Closed-form bounds for a 16-site piece of the square lattice in the Hubbard model

The sites, with one orbital each, lie on a square grid:

 1   2   3   4
 5   6   7   8   9  10
            11  12  13
        14  15  16

The 21 nearest-neighbour bonds are 1–2–3–4, 5–6–7–8–9–10, 11–12–13, 14–15–16, 1–5, 2–6, 3–7, 4–8, 8–11, 9–12, 10–13, 11–15 and 12–16. The Hamiltonian is H = −t Σ hᵢⱼ + U Σ nᵢ↑nᵢ↓, where hᵢⱼ = Σσ (c†ᵢσ cⱼσ + h.c.) hops along a bond. Here t = 1 and U = 6, so energies are in units of t.

We bracket E₀, the lowest energy of this finite lattice model with 16 electrons, from the bond graph and its spectrum. Working figures are rounded, while bounds come from interval arithmetic.

Bounds are rounded outwards (lower ones down, upper ones up), and working figures to the nearest. Gaps and percentages come from the printed bounds, and a percentage after “at least” is rounded down.

The graph is bipartite, with the nine sites 2, 4, 5, 7, 9, 11, 13, 14 and 16 on one sublattice and seven on the other, so by Lieb's theorem the ground state has spin 1. Its adjacency matrix A has two zero eigenvalues, and the others are ±x, where y = x² solves y⁷ − 21y⁶ + 159y⁵ − 540y⁴ + 851y³ − 577y² + 163y − 16 = 0. So x = 2.8994, 2.4796, 1.6714, 1.5764, 0.7962, 0.5371 and 0.4937. Dropping the repulsion gives E₀ ≥ −2Σx ≥ −20.908.

At half filling the repulsion equals 3Σ(nᵢ − 1)². Shared equally among each site's bonds, it leaves 21 dimers, whose lowest states are singlets at w/2 − √(w²/4 + 4), with w the mean of 6/degree over the two ends.

degrees | bonds | w | energy ≥
1 and 3 | 1 | 4 | −0.8285
2 and 2 | 2 | 3 | −1.0000
2 and 3 | 5 | 5/2 | −1.1085
2 and 4 | 3 | 9/4 | −1.1697
3 and 3 | 5 | 2 | −1.2361
3 and 4 | 5 | 7/4 | −1.3081

These add up to −24.6011, worse than dropping the repulsion. Give each site all of its repulsion and half of each hop. Its d neighbours act as one orbital with hopping √d/2, so that star's lowest energy is 1.5 − √(2.25 + d). With one of degree 1, six of degree 2, seven of degree 3 and two of degree 4, E₀ ≥ −0.3028 − 6×0.5616 − 7×0.7913 − 2×1.0000 = −11.2115.

Langer and Mattis's bound splits H − 24 by spin, into two copies of Tσ + 1.5Σsᵢ(nᵢσ − ½), where Tσ is one spin's hopping and sᵢ = 2nᵢ,−σ − 1 = ±1 is conserved. With s the diagonal matrix of those signs, each is at least −½tr√(A² + 2.25 − 1.5(As + sA)). Changing sign on one sublattice reverses only the last term, so by concavity it can be dropped:
E₀ ≥ 24 − tr√(A² + 2.25) ≈ 24 − 2(3.2644 + 2.8980 + 2.2458 + 2.1760 + 1.6982 + 1.5933 + 1.5792) − 2×1.5 = −9.9098, and the certified bound is E₀ ≥ −9.910.

For upper bounds, let the two spins fill the negative levels of −A with opposite staggered potentials ±Δ. At Δ = 2.6, with ω = √(x² + Δ²), each eigenvalue ±x contributes −x²/ω to the hopping energy and Δ/ω to the total staggered moment.

x | eigenvalues | ω | x²/ω | Δ/ω
2.8994 | 2 | 3.8944 | 2.1586 | 0.6676
2.4796 | 2 | 3.5928 | 1.7113 | 0.7237
1.6714 | 2 | 3.0909 | 0.9038 | 0.8412
1.5764 | 2 | 3.0406 | 0.8173 | 0.8551
0.7962 | 2 | 2.7192 | 0.2331 | 0.9562
0.5371 | 2 | 2.6549 | 0.1087 | 0.9793
0.4937 | 2 | 2.6465 | 0.0921 | 0.9824
0.0000 | 2 | 2.6000 | 0.0000 | 1.0000

The hopping energy is −12.0498, and the moment per site is m = 0.87569. Each site's double occupancy is (1 − mᵢ²)/4, and uneven moments only lower the total, so this spin-density wave's repulsion is at most 24(1 − m²) ≈ 5.5960, and E₀ ≤ −6.453. A self-consistent unrestricted determinant reaches −6.478, with |n↑ − n↓| = 0.95 (14), 0.90 (1, 4, 5, 10, 13, 16), 0.86 (2, 3, 6, 7, 9, 11), 0.85 (15), 0.82 (12) and 0.81 (8) on the sites in brackets.

A product of singlets puts the two-electron ground state on 1–5, 3–4, 6–7, 8–11, 10–13, 12–16 and 14–15 (3 − √13 = −0.60555 each), and leaves one electron on each of sites 2 and 9. The other 14 bonds average to zero, so E₀ ≤ −4.238.

With the unrestricted determinant, −9.910 ≤ E₀ ≤ −6.478, a gap of 53% of that state's binding energy from separate sites. A matrix-product state of bond dimension 200 reaches −7.671, so at least 34% of that gap is on the upper side. Redoing the closed-form constructions at other U gives:

U | E₀ ≥ | ≤ spin-density wave | ≤ product of singlets | gap to the best of these
0.5 | −19.269 | −18.947 | −12.358 | 1.7%
1 | −17.838 | −17.019 | −10.930 | 4.8%
2 | −15.494 | −13.495 | −8.652 | 15%
4 | −12.168 | −8.912 | −5.798 | 37%
8 | −8.290 | −5.005 | −3.304 | 66%
16 | −4.852 | −2.592 | −1.723 | 87%